Closed-walk bounds for the Γ-matrix Kitaev model on a bond-depleted diamond lattice, K = (1, 1, 1)

Spins 3/2, each with five anticommuting Hermitian matrices Γ that square to 1, sit on an infinite diamond lattice with 1/8 of its bonds removed. Its 3D cell has eight sites (A1 to A4, B1 to B4), and A4(0,0,−1) is A4 shifted by (0,0,−1) cells. Each cell's 14 bonds form three symmetry classes:
class 1, K₁ = 1: A1–B2, A2–B1, A3–B3, A4–B4 (making dimers)
class 2, K₂ = 1: A1–A3, A2–A4(0,0,−1) (making dimers)
class 3, K₃ = 1: A1–B1, A1–B1(−1,0,0), A2–B2(0,1,0), A2–B2(1,1,0), A3–B4(0,−1,0), A3–B4(−1,−1,0), A4–B3, A4–B3(1,0,0) (making chains)
A site uses a different Γ for each of its bonds in H = Σ K ΓᵢΓⱼ. Bound the ground-state energy per site, e, without assuming a flux sector.

Bounds are rounded outwards (lower ones down, upper ones up), and any percentage after “over” down. Gaps come from the printed bounds.

Kitaev's mapping turns H into free Majorana fermions with conserved bond signs uᵢⱼ = −uⱼᵢ = ±1. For the best signs, e = −⟨|ε|⟩/2, averaged over the eigenvalues ε of Mᵢⱼ = iKuᵢⱼ. Row sums show |ε| ≤ 4. The moments μₙ = ⟨εⁿ⟩ count closed walks, and odd loops cancel against their reverses. Let w₁, w₂, w₃ be the mean product of iu around these loops, from −1 (π flux) to 1:
w₁: A1–B1–A1(1,0,0)–B2(1,0,0)–A2(0,−1,0)–B2, four hexagons a cell
w₂: A1–A3–B4(0,−1,0)–A3(1,0,0)–A1(1,0,0)–B1, two hexagons a cell
w₃: A1–A3–B3–A4–B3(1,0,0)–A3(1,0,0)–A1(1,0,0)–B1, four octagons a cell
With ΣK² = 4 at A1 and 3 at B1,
  μ₂ = 7/2
  μ₄ = 43/2
  μ₆ = 155 + 6w₁ + 3w₂
  μ₈ = 2419/2 + 120w₁ + 64w₂ + 8w₃
  μ₁₀ = 19807/2 + 1710w₁ + 940w₂ + 210w₃ + 90v
where −1 ≤ v ≤ 1 averages the 36 further loops a cell that 10 steps can trace.

Cauchy–Schwarz gives e ≥ −√μ₂/2 ≥ −0.9355. An even polynomial that touches t = |ε| from above at 1 and 3 uses more:
  171 + 235t² − 23t⁴ + t⁶ − 384t = (t − 1)²(t − 3)²(19 + 8t + t²) ≥ 0.
Averaging gives 384⟨|ε|⟩ ≤ 654 + 6w₁ + 3w₂, which is at most 663, at w₁ = 1 and w₂ = 1. So e ≥ −221/256 > −0.8633.

For a trial sector, take u = 1 along each bond as listed, but −1 on A1–B1(−1,0,0), A2–B2(0,1,0), A3–B4(−1,−1,0) and A4–B3, repeated in every cell. Then w₁ = 1, w₂ = 1 and w₃ = 1, and this sector has μ₄ = 43/2 and μ₆ = 164. Hölder's inequality gives e ≤ −√(μ₂³/μ₄)/2 ≤ −0.7060, and polynomials under |ε| of degree 8, 12, 16 and 32 give −0.7834, −0.8069, −0.8177 and −0.8297. An uncertified band sum is −0.8324.

Any even polynomial above |ε| on [0, 4] bounds e from below once every loop is given its worst flux. A linear program picks one of each degree, and Sturm's theorem checks it. The last two columns describe the uncertified optimum, and like the gap they use the loop relations.
degree | loop types | e ≥ | with loop relations | relative gap to −0.8297 | touches at t | w₁, w₂, w₃
2 | 0 | −0.9355 | −0.9355 | 13% | 1.9 | –
4 | 0 | −0.8961 | −0.8961 | 8.0% | 1.7, 4.0 | –
6 | 2 | −0.8575 | −0.8575 | 3.4% | 1.2, 2.8 | 1, 1
8 | 3 | −0.8528 | −0.8516 | 2.6% | 1.1, 2.7, 4.0 | 1, 1, 1
10 | 11 | −0.8459 | −0.8429 | 1.6% | 0.9, 2.2, 3.2 | 1, 1, 1
12 | 28 | −0.8455 | −0.8409 | 1.3% | 0.9, 2.1, 3.1, 4.0 | 1, 1, 1
14 | 110 | −0.8454 | −0.8375 | 0.94% | 0.7, 1.8, 2.7, 3.3 | 1, 1, 1
16 | 377 | −0.8454 | −0.8368 | 0.86% | 0.7, 1.7, 2.6, 3.3, 4.0 | 1, 1, 1
Loops of types 1 and 2 merge into one of type 3, whose sign is their product. That relation requires w₁ + w₂ − w₃ ≤ 1. Without the relations, the optimum at degree 8 has w₁ = 1, w₂ = 1 and w₃ = −1, which makes the left side 3.

The best lower bound is the table's entry for degree 16 with loop relations, from a separate polynomial that isn't printed. So −0.8368 ≤ e ≤ −0.8297. At degree 16 with the loop relations, w₁ ≤ 0.15 would force e ≥ −0.8296, so over 57% of those hexagons have zero flux. The 0.0071 between the bounds is too wide for this energy argument to fix the sign of w₂ or w₃.